Bounds on the magnetization curve of the mixed-spin (1, 1/2) Heisenberg antiferromagnet on the pendant-spin hexagonal close-packed lattice, J = (2/3, 1/4, 1)

Spins 1 (A sites) and 1/2 (B sites) sit on the infinite hexagonal close-packed lattice with one extra site hanging from every site. Its 3D cell has four sites (A1, A2, B1, B2), and A1(1,0,0) is A1 shifted by (1,0,0) cells. Each cell's 14 bonds form three symmetry classes:
class 1, J₁ = 2/3: A1–A1(1,0,0), A1–A1(0,1,0), A1–A1(1,1,0), A2–A2(1,0,0), A2–A2(0,1,0), A2–A2(1,1,0) (in a layer, making sheets)
class 2, J₂ = 1/4: A1–A2, A1–A2(−1,0,0), A1–A2(0,1,0), A1–A2(0,0,−1), A1–A2(−1,0,−1), A1–A2(0,1,−1) (between layers, making a connected net)
class 3, J₃ = 1: A1–B1, A2–B2 (to the pendant sites, making dimers)
H = Σ J Sᵢ·Sⱼ − h Σ Sᶻᵢ counts each bond once, with ħ = 1. Bound the ground-state energy per site e at every h ≥ 0, and the field h* at which all spins become polarized.

Decimal bounds and ranges are rounded outwards (lower ends down, upper ends up), the cone's coefficient of sin²θ up and its highest h down. Gaps and the trial energy's size come from the rounded bounds.

Let c₁, c₂, c₃ be the mean of ⟨S·S⟩ over each class, and m that of ⟨Sᶻ⟩, which by site letter is m = (1/2)m(A) + (1/2)m(B). Then e = c₁ + (3/8)c₂ + (1/2)c₃ − hm. A piece with total spin T has Tᶻ ≤ T, so any rising line under its levels, plotted against T, is an operator inequality in Tᶻ. Averaged over the piece's symmetry copies, it holds for these means in any state. S₁, S₂, … are a piece's spins as listed, and a sum of spins shares its letter with its quantum number.

The bond A1–A1(1,0,0) has levels −2, −1, 1 at T = 0, 1, 2, so c₁ ≥ max[−2, 2m(A) − 2, 4m(A) − 3].
The bond A1–A2 likewise gives c₂ ≥ max[−2, 2m(A) − 2, 4m(A) − 3].
The bond B1–A1 has levels −1, 1/2 at T = 1/2, 3/2, so c₃ ≥ max[−1, (3/2)m(A) + (3/2)m(B) − 7/4].
(a) On the tetrahedron {A1, A2, A2(−1,0,0), A2(0,1,0)}, T = S₁+S₂+S₃+S₄ gives S₁·S₂ + S₁·S₃ + S₁·S₄ + S₂·S₃ + S₂·S₄ + S₃·S₄ = (1/2)T(T+1) − 4. Its lowest level for each T is −4, −3, −1, 2, 6 at T = 0, 1, 2, 3, 4, and Tᶻ averages to 4m(A). So
  3c₁ + 3c₂ ≥ max[−4, 4m(A) − 4, 8m(A) − 5, 12m(A) − 7, 16m(A) − 10].
(b) On the triangle {A1, A1(1,0,0), A1(1,1,0)}, T = S₁+S₂+S₃ gives S₁·S₂ + S₁·S₃ + S₂·S₃ = (1/2)T(T+1) − 3. Its lowest level for each T is −3, −2, 0, 3 at T = 0, 1, 2, 3, and Tᶻ averages to 3m(A). So
  3c₁ ≥ max[−3, 3m(A) − 3, 6m(A) − 4, 9m(A) − 6].
(c) On the 5-site piece {A1, A1(1,0,0), A1(1,1,0), A2, A1(0,−1,0)}, K = S₁+S₂, L = S₄+S₅, M = S₃+L and T = K+M give 2K·M + S₄·S₅ + 4S₁·S₂ = T(T+1) − M(M+1) + (1/2)L(L+1) + K(K+1) − 10. Its lowest level for each T is −10, −11, −11, −7, 3, 17 at T = 0, 1, 2, 3, 4, 5, and Tᶻ averages to 5m(A). So
  12c₁ + 5c₂ ≥ max[−11, 20m(A) − 19, 50m(A) − 37, 70m(A) − 53].

Minimizing e under these, with c₁ ≤ 1, c₂ ≤ 1, c₃ ≤ 1/2, |m(A)| ≤ 1 and |m(B)| ≤ 1/2, gives a broken line:
h | optimal c₁, c₂, c₃ | optimal m(A), m(B) | e ≥
0 to 17/10 | −1, 1/5, −1 | 0, 1/2 | −57/40 − (1/4)h
17/10 to 15/4 | −33/41, −11/41, −29/41 | 8/41, 1/2 | −413/328 − (57/164)h
15/4 to 19/4 | −3/4, −1/4, −5/8 | 1/4, 1/2 | −37/32 − (3/8)h
19/4 to 6 | −2/3, −1/9, −1/2 | 1/3, 1/2 | −23/24 − (5/12)h
6 to 7 | −1/3, 0, −1/4 | 1/2, 1/2 | −11/24 − (1/2)h
7 to 33/4 | 0, 1/3, 0 | 2/3, 1/2 | 1/8 − (7/12)h
33/4 to 37/4 | 1/4, 5/12, 1/8 | 3/4, 1/2 | 15/32 − (5/8)h
above 37/4 | 1, 1, 1/2 | 1, 1/2 | 13/8 − (3/4)h
As e is concave in h, and its slope is at least −3/4, only the corners need proof, each by a positive combination of the inequalities. For example:
  h = 0: e = (1/2)c₃ + (1/10)c₁ + (3/40)(12c₁ + 5c₂) ≥ −1/2 − 1/10 − 33/40 = −57/40
  h = 6: e = (9/4)(−m(B)) + (1/4)(2c₃ − 3m(A) − 3m(B)) + (1/8)(3c₁ + 3c₂ − 8m(A)) + (5/8)(c₁ − 2m(A)) ≥ −9/8 − 7/8 − 5/8 − 5/6 = −83/24
  h = 37/4: e = (31/8)(−m(B)) + (1/4)(2c₃ − 3m(A) − 3m(B)) + (1/8)(3c₁ + 3c₂ − 16m(A)) + (5/8)(c₁ − 3m(A)) ≥ −31/16 − 7/8 − 5/4 − 5/4 = −85/16

Trial states give upper bounds. In the cone state the spins have azimuth 0° at A1, 0° at A2, 180° at B1, 180° at B2, advancing by 135°, 135° and 0° per cell along the axes, and one polar angle θ. So e ≤ −0.7731 sin²θ + (13/8) cos²θ − (3/4)h cos θ, which is least at cos θ ≈ 0.1564 h, up to 1.
State 1 has all spins up: c₁ = 1, c₂ = 1, c₃ = 1/2 and m = 3/4, so e ≤ 13/8 − (3/4)h.

The pieces are added one at a time below. Gaps are relative to 0.773, the size of the trial energy at h = 0. The last column is what the inequalities allow once e is at most the trial energy, before that is rounded.
h | e ≥ from bonds | with (a) | with (b) | with (c) | e ≤ | gap | m over its saturated value
0 | −3.250 | −2.250 | −1.625 | −1.425 | −0.773 (cone) | 84% | ≤ 0.60
2 | −3.750 | −2.750 | −2.125 | −1.955 | −1.007 (cone) | 123% | ≤ 0.79
4 | −4.250 | −3.250 | −2.657 | −2.657 | −1.711 (cone) | 122% | 0.09 to 0.92
6 | −4.750 | −3.875 | −3.459 | −3.459 | −2.884 (cone) | 74% | 0.32 to 1.00
8 | −5.500 | −4.875 | −4.542 | −4.542 | −4.375 (state 1) | 22% | 0.61 to 1.00

Above h = 37/4 the lower bound equals the polarized state's energy, so h* ≤ 37/4. The cone is lower than that state up to h = 6.394. Small tilts εu, with u = −6, 6, 1, −1 on A1, A2, B1, B2 and reversed with each step along the first axis, do better. As Σ(uᵢ − uⱼ)² is 576, 576 and 98 by class, they change a cell's energy by ε²/2 times hΣSᵢuᵢ² − ΣJSᵢSⱼ(uᵢ − uⱼ)² = 73h − 577, which is negative for h < 577/73. So 7.904 ≤ h* ≤ 9.250.